An off-centre donor in a parabolic well and a parallel magnetic field

The confinement has ω_x = 1, and B = 0.5 lies along z. In effective atomic units and without spin, H = ½(p + A)² + ½(x − 1)² − 1/r, with A = (0, ½x, 0). Enclose E, the lowest level with even parity under z → −z, in the 3D continuum.

Bounds, including intermediate ones, are rounded outwards (lower ones down, upper ones up). Gaps and percentages come from the printed numbers.

Expanded, H = H₀ − 1/r with H₀ = ½p² + 0.625x² − x + ½x p_y + 0.5. Its normal modes have Ω⁴ − 1.25Ω² = 0, or Ω = 0 and 1.118, and motion along z is free. So its spectrum in the sector starts at E₀ ≈ 0.5590.

By the diamagnetic inequality, 0.425(p + A)² − 1/r ≥ −0.5/0.85. The rest of H is at least 0.1972, so E ≥ −0.3911. Giving 0.27p² to the attraction puts its level n = 1 at −0.5/0.54. Then H₀ − 0.27p² has Ω⁴ − 0.575Ω² = 0, or Ω = 0 and 0.7583; and a classical minimum of −27/130, so it's at least 0.1714. Together, E ≥ −0.7546. From above, the trial function e^(−λr) with nℓ, m = 1s, 0 has ⟨H⟩ = 0.5λ² − λ + 0.5 + 0.625/λ², and λ = 1.4 gives E ≤ 0.3989.

To prove E ≥ ε, show that H − ε has no negative eigenvalue. For a share t of the kinetic energy, write H − ε = [t(p² + λ²)/2 − 1/r] + W. The bracket is diagonal in the Sturmians, which are Coulomb functions with the common exponent λ and ⟨1/r⟩ = 1. Its entries are tλn − 1, with n = radial nodes + ℓ + 1, so only the first few are negative. If W ≥ 0, then W ≥ WP(PWP)⁻¹PW for any projector P (Aronszajn), and with P on a few Sturmians that leaves a finite matrix. For one function φ, with w = ⟨s, Wφ⟩ on each Sturmian s, the determinant changes sign, so that one negative eigenvalue is lifted, if ⟨φ, Wφ⟩ + Σw²/(tλn − 1) < 0. Sturmians left out of a table have w = 0.

Take t = 0.36, λ = 1.8 and ε = −0.24. Then H₀ − 0.18p² has Ω⁴ − 0.8Ω² = 0, or Ω = 0 and 0.89443; and a classical minimum of −9/110, so it's at least 0.36539. That is at least ε + tλ²/2 = 0.3432, so W ≥ 0. For the single Sturmian φ with nℓ, m = 1s, 0,
  Wφ = [1.152/r − 0.88 + 0.625x² − x + ½x p_y]φ.
The table has each operator's element between s and φ at λ = 1. By scaling, w is their sum with the weights −0.88/1.8 ≈ −0.48889, 0.625/1.8³ ≈ 0.10717, −1/1.8² ≈ −0.30864 and 0.5/1.8 ≈ 0.27778, plus 1.152 for s = φ.
s (nℓ, m) | overlap | x² | x | x p_y | w | tλn − 1 | w²/(tλn − 1)
1s, 0 | 1 | 1 | 0 | 0 | 0.7703 | −0.352 | −1.686
2s, 0 | −√2/2 | −3√2/2 | 0 | 0 | 0.1184 | 0.296 | 0.04736
2p, 1 | 0 | 0 | −1 | 0 | 0.3086 | 0.296 | 0.3217
2p, −1 | 0 | 0 | 1 | 0 | −0.3086 | 0.296 | 0.3217
3s, 0 | 0 | √3 | 0 | 0 | 0.1856 | 0.944 | 0.03649
3p, 1 | 0 | 0 | 1/2 | 0 | −0.1543 | 0.944 | 0.02522
3p, −1 | 0 | 0 | −1/2 | 0 | 0.1543 | 0.944 | 0.02522
3d, 2 | 0 | 3/2 | 0 | 1/2 | 0.2996 | 0.944 | 0.09508
3d, 0 | 0 | −√6/2 | 0 | 0 | −0.1313 | 0.944 | 0.01826
3d, −2 | 0 | 3/2 | 0 | −1/2 | 0.02187 | 0.944 | 5.1e-4
4s, 0 | 0 | −1/2 | 0 | 0 | −0.05359 | 1.592 | 0.0018
4d, 2 | 0 | −√6/4 | 0 | 0 | −0.06563 | 1.592 | 0.0027
4d, 0 | 0 | 1/2 | 0 | 0 | 0.05359 | 1.592 | 0.0018
4d, −2 | 0 | −√6/4 | 0 | 0 | −0.06563 | 1.592 | 0.0027
The last column and ⟨φ, Wφ⟩ = 0.7703 add up to −0.015 < 0. That lifts the bracket's only negative entry, so E ≥ −0.24.

Now P takes all Sturmians with n ≤ N. The upper bound is Rayleigh–Ritz's in the same shells, with its own λ, and both are checked in interval arithmetic.
N | functions | λ | t | lower | upper | gap/binding | seconds, given λ
1 | 1 | 1.9 | 0.34 | −0.24 | 0.40 | 1.1 | 0.01
2 | 4 | 1.7 | 0.34 | −0.112 | 0.11 | 0.39 | 0.02
3 | 10 | 2 | 0.25 | −0.081 | 0.051 | 0.23 | 0.02
5 | 35 | 2 | 0.238 | −0.031 | 0.001 | 0.056 | 0.05
7 | 84 | 2 | 0.23 | −0.0171 | −0.0092 | 0.014 | 0.06
10 | 220 | 2.5 | 0.159 | −0.01236 | −0.01139 | 0.0017 | 0.5
14 | 560 | 3 | 0.115 | −0.011678 | −0.011603 | 1.3e-4 | 4
With E₀ ≈ 0.55901699, the binding energy obeys 0.570619 ≤ E₀ − E ≤ 0.570695, and relative gaps use its lower end. The earlier lower bounds fall short of the best upper one by 67% (diamagnetic inequality), 130% (shared kinetic energy) and 40% (one-function projection). For a host like InAs (mass 0.023, permittivity 15) the energy unit is 2.78 meV, so this level lies about 1.59 meV below E₀ at 0.276 T.

Perturbation theory from −1/2 adds 1.125 at first order, and −1075/768 (ℓ = 0), −2.25 (ℓ = 1) and −131/96 (ℓ = 2) at second order. Its total, −4.39, is below the best lower bound by 767% of the binding energy.

Keeping only the lowest angular momenta, at N = 10 and the same λ, with t searched afresh:
max ℓ | its weight in ψ at N = 14 (uncertified) | lower | upper
0 | 0.7214 | −0.27 | 0.36
1 | 0.2137 | −0.099 | 0.079
2 | 0.0479 | −0.064 | 0.024
3 | 0.0112 | −0.029 | 0.002
4 | 0.0039 | −0.025 | −0.0055

The best Ritz function's moments (uncertified), with the first trial's in brackets, are ⟨1/r⟩ ≈ 0.956 (1.40), ⟨x²⟩ ≈ 0.879 (0.510), ⟨y²⟩ ≈ 0.956 (0.510), ⟨z²⟩ ≈ 1.04 (0.510), ⟨x⟩ ≈ 0.657 (0) and ⟨L_z⟩ ≈ −0.146 (0).

Varying a factor on the confining frequencies:
factor | E₀ | binding at least | at most
0.3 | 0.2915 | 0.67103 | 0.67105
0.7 | 0.4301 | 0.61031 | 0.61038
1 | 0.5590 | 0.57061 | 0.57070
1.4 | 0.7433 | 0.5315 | 0.5329